Gap of a frustration-free condensate with 4 modes

N bosons with annihilators a, b, c, d have the Hamiltonian H/N, where H = B₁†B₁ + 2B₂†B₂ + B₃†B₃ + B₄†B₄ + B₅†B₅ + B₆†B₆ + 2B₇†B₇ and
B₁ = a² − ad
B₂ = 2ab − bc
B₃ = 4ab − c²
B₄ = ad − b²
B₅ = 4b² − c²
B₆ = 2b² − cd
B₇ = cd − 2d²
Bound the least nonzero level Δ as N → ∞.

All bounds are rounded outwards (lower ones down, upper ones up). The percentage width comes from the printed bounds.

H is a sum of positive terms hᵢⱼ, one for each pair of particles. On monomials in the creation operators it acts by differentiation, and is an integer matrix. Two particles: H = [[2,0,−1,0,0,0,0,0], [0,24,0,0,−4,−8,0,0], [−2,0,2,−2,0,0,0,0], [0,0,−1,42,0,−8,−2,0], [0,−4,0,0,2,0,0,0], [0,−4,0,−8,0,4,0,0], [0,0,0,−4,0,0,3,−8], [0,0,0,0,0,0,−4,16]] on a²,ab,ad,b²,bc,c²,cd,d²; and H = 0 on any other pair. So a pair term has norm at most 43.921.

Upper bounds. A condensate φ on which every B vanishes has zero energy. Move one boson to an eigenvector of the weighted sum of ∇B∇Bᵀ/|φ|². That state is an eigenstate of H/N up to an error of order 1/√N, so each nonzero eigenvalue x is at least Δ. For example, by amplitudes a:b:c:d,
1:1:2:1 has [[26,14,−20,0], [14,100,−52,−10], [−20,−52,37,−2], [0,−10,−2,14]]/7, x(49x³ − 1239x² + 6140x − 7764) = 0, so Δ ≤ 2.028.

Lower bounds. H² sums products of pair terms that coincide (≥ 0), share one particle (T) or are disjoint (R ≥ 0). If T + tR ≥ κH for n particles and some fixed t, averaging over the n-subsets of N particles gives T + tR(n − 3)/(N − 3) ≥ κH(N − 2)/(n − 2). For large N the left side is at most H², so Δ ≥ κ/(n − 2).

Lower bounds on Δ as n grows. Knabe's version uses only the n-particle gap ε and the pair term's norm, and the other columns are κ/(n − 2):
n | largest matrix | gap ε of H ≥ | Knabe (ε − 43.921)/(n − 2) | t = 0 | t = 1 | t = 100 | seconds
3 | 20 | 1.076 | none | fails (≈ −20) | fails (≈ −20) | fails (≈ −20) | 0.02
4 | 35 | 2.749 | none | fails (≈ −9.5) | fails (≈ −9.1) | fails (≈ −4.2) | 0.03
5 | 56 | 4.438 | none | fails (≈ −6.5) | fails (≈ −5.7) | 1.67 | 0.04
7 | 120 | 7.653 | none | fails (≈ −3.9) | fails (≈ −2.6) | 1.932 | 0.06
10 | 286 | 12.82 | none | fails (≈ −2.3) | fails (≈ −0.48) | 1.982 | 0.3

So 1.982 ≤ Δ ≤ 2.028, a width of 2.3% of the upper bound. A worst state (uncertified) at n = 10, t = 100 has mean composition 15:13:52:20%, against 14.3:14.3:57.1:14.3% for the best condensate above.